A characteristic polynomial for Rydberg atoms with blockade on two tetrahedra that share an edge

The bonds ⟨ij⟩ are 1–2, 1–3, 1–4, 2–3, 2–4, 3–4, 3–5, 3–6, 4–5, 4–6, 5–6. Each atom is 0 or 1 (excited, at energy δ), and bonded atoms are never both excited. Each allowed flip has amplitude −g. Enclose the lowest eigenvalue E₀ for
  (a) g = 1; δ = −4
  (b) g = 2 on sites 3, 4 and 1 elsewhere; δ = 1 on sites 3, 4 and −2 elsewhere
  (c) g = 2 on sites 3, 4 and 1 elsewhere; δ = −4 on sites 3, 4 and 1 elsewhere
  (d) g = 3; δ = 0 on sites 3, 4 and 4 elsewhere

Bounds are rounded outwards (lower ones down, upper ones up). Percentages come from the rounded numbers as printed.

(a) No off-diagonal element is positive, so by Perron–Frobenius some ground state is nonnegative and has every symmetry. Up to the site permutations (1 5 2 6), (1 2) and (3 4), the amplitudes (with their weights) are ψ₁ on 000000 (1), ψ₂ on 100000 (4), ψ₃ on 001000 (2), ψ₄ on 100010 (4). The weight w counts the configurations that share an amplitude. H is symmetric for the squared norm Σ wψ², and ⟨H⟩ = Σ wψ(Hψ)/Σ wψ². On the amplitudes, H acts as
  (Hψ)₁ = −4ψ₂ − 2ψ₃
  (Hψ)₂ = −ψ₁ − 4ψ₂ − 2ψ₄
  (Hψ)₃ = −ψ₁ − 4ψ₃
  (Hψ)₄ = −2ψ₂ − 8ψ₄
The sums of the principal minors, size by size, are −4 − 4 − 8 = −16; −4 − 2 + 16 + 28 + 32 = 70; 24 + 32 + 16 − 112 = −40; −184. So q(x) = det(x − H) = x⁴ + 16x³ + 70x² + 40x − 184.

Expand about a whole number just below the spectrum: q(−9 + u) = u⁴ − 20u³ + 124u² − 248u + 23. The roots u are real because H is Hermitian, and positive because the signs alternate. With cₖ the coefficient of uᵏ, Σ 1/u = −c₁/c₀ and Σ 1/u² = (c₁² − 2c₀c₂)/c₀², and each sum exceeds the term of the lowest root. Σ 1/u = 248/23 gives E₀ ≥ −8.9073 (Newton's step), and Σ 1/u² = (248² − 2·23·124)/23² gives E₀ ≥ −9 + 23/√55800 ≥ −8.9027. The quotient of the sums is a weighted mean of the roots, so E₀ ≤ −9 + 248·23/55800 ≤ −8.8977. The trial state ψ = (2, 4, 0, 9) has Hψ = (−16, −36, −2, −80) and ⟨H⟩ = (−32 − 576 − 2880)/(4 + 64 + 324) = −436/49 ≤ −8.8979.

Hence −8.9027 ≤ E₀ ≤ −8.8979, a gap of 0.53% of the trial energy's depth below the best unsymmetrized configuration (at −8). Numerically (uncertified) E₀ ≈ −8.90259, so the upper bound has 98% of the slack.

(b) Now
  (Hψ)₁ = −4ψ₂ − 4ψ₃
  (Hψ)₂ = −ψ₁ − 2ψ₂ − 2ψ₄
  (Hψ)₃ = −2ψ₁ + ψ₃
  (Hψ)₄ = −2ψ₂ − 4ψ₄
The minors add to −2 + 1 − 4 = −5; −4 − 8 − 2 + 4 − 4 = −14; 12 + 16 + 32 + 4 = 64; −16. So q(x) = x⁴ + 5x³ − 14x² − 64x − 16.

Now q(−6 + u) = u⁴ − 19u³ + 112u² − 220u + 80. Σ 1/u = 11/4 gives E₀ ≥ −5.6364, and Σ 1/u² = (220² − 2·80·112)/80² gives E₀ ≥ −6 + 80/√30480 ≥ −5.5418. Their quotient gives E₀ ≤ −6 + 220·80/30480 ≤ −5.4225. The trial state ψ = (3, 3, 1, 4) has Hψ = (−16, −17, −5, −22) and ⟨H⟩ = (−48 − 204 − 10 − 352)/(9 + 36 + 2 + 64) = −614/111 ≤ −5.5315.

Hence −5.5418 ≤ E₀ ≤ −5.5315, a gap of 0.67% of the trial energy's depth below the best unsymmetrized configuration (at −4). Numerically E₀ ≈ −5.5346, so the lower bound has 70% of the slack.

(c) Now
  (Hψ)₁ = −4ψ₂ − 4ψ₃
  (Hψ)₂ = −ψ₁ + ψ₂ − 2ψ₄
  (Hψ)₃ = −2ψ₁ − 4ψ₃
  (Hψ)₄ = −2ψ₂ + 2ψ₄
The minors add to 1 − 4 + 2 = −1; −4 − 8 − 4 − 2 − 8 = −26; 8 − 8 − 16 + 8 = −8; 48. So q(x) = x⁴ + x³ − 26x² + 8x + 48.

Now q(−6 + u) = u⁴ − 23u³ + 172u² − 436u + 144. Σ 1/u = 109/36 gives E₀ ≥ −5.6698, and Σ 1/u² = (436² − 2·144·172)/144² gives E₀ ≥ −6 + 144/√140560 ≥ −5.6160. Their quotient gives E₀ ≤ −6 + 436·144/140560 ≤ −5.5533. The trial state ψ = (7, 1, 9, 0) has Hψ = (−40, −6, −50, −2) and ⟨H⟩ = (−280 − 24 − 900)/(49 + 4 + 162) = −28/5 = −5.6.

Hence −5.6160 ≤ E₀ ≤ −5.6, a gap of 1.0% of the trial energy's depth below the best unsymmetrized configuration (at −4). Numerically E₀ ≈ −5.6139, so the upper bound has 87% of the slack.

(d) Now
  (Hψ)₁ = −12ψ₂ − 6ψ₃
  (Hψ)₂ = −3ψ₁ + 4ψ₂ − 6ψ₄
  (Hψ)₃ = −3ψ₁
  (Hψ)₄ = −6ψ₂ + 8ψ₄
The minors add to 4 + 8 = 12; −36 − 18 − 4 = −58; −72 − 288 − 144 = −504; 72. So q(x) = x⁴ − 12x³ − 58x² + 504x + 72.

Now q(−7 + u) = u⁴ − 40u³ + 488u² − 1820u + 219. Σ 1/u = 1820/219 gives E₀ ≥ −6.8797, and Σ 1/u² = (1820² − 2·219·488)/219² gives E₀ ≥ −7 + 219/√3098656 ≥ −6.8756. Their quotient gives E₀ ≤ −7 + 1820·219/3098656 ≤ −6.8713. The trial state ψ = (9, 3, 4, 1) has Hψ = (−60, −21, −27, −10) and ⟨H⟩ = (−540 − 252 − 216 − 40)/(81 + 36 + 32 + 4) = −1048/153 ≤ −6.8496.

Hence −6.8756 ≤ E₀ ≤ −6.8713, a gap of 0.063% of the upper bound's depth below the best unsymmetrized configuration (at 0). Numerically E₀ ≈ −6.87556, so the upper bound has over 99% of the slack.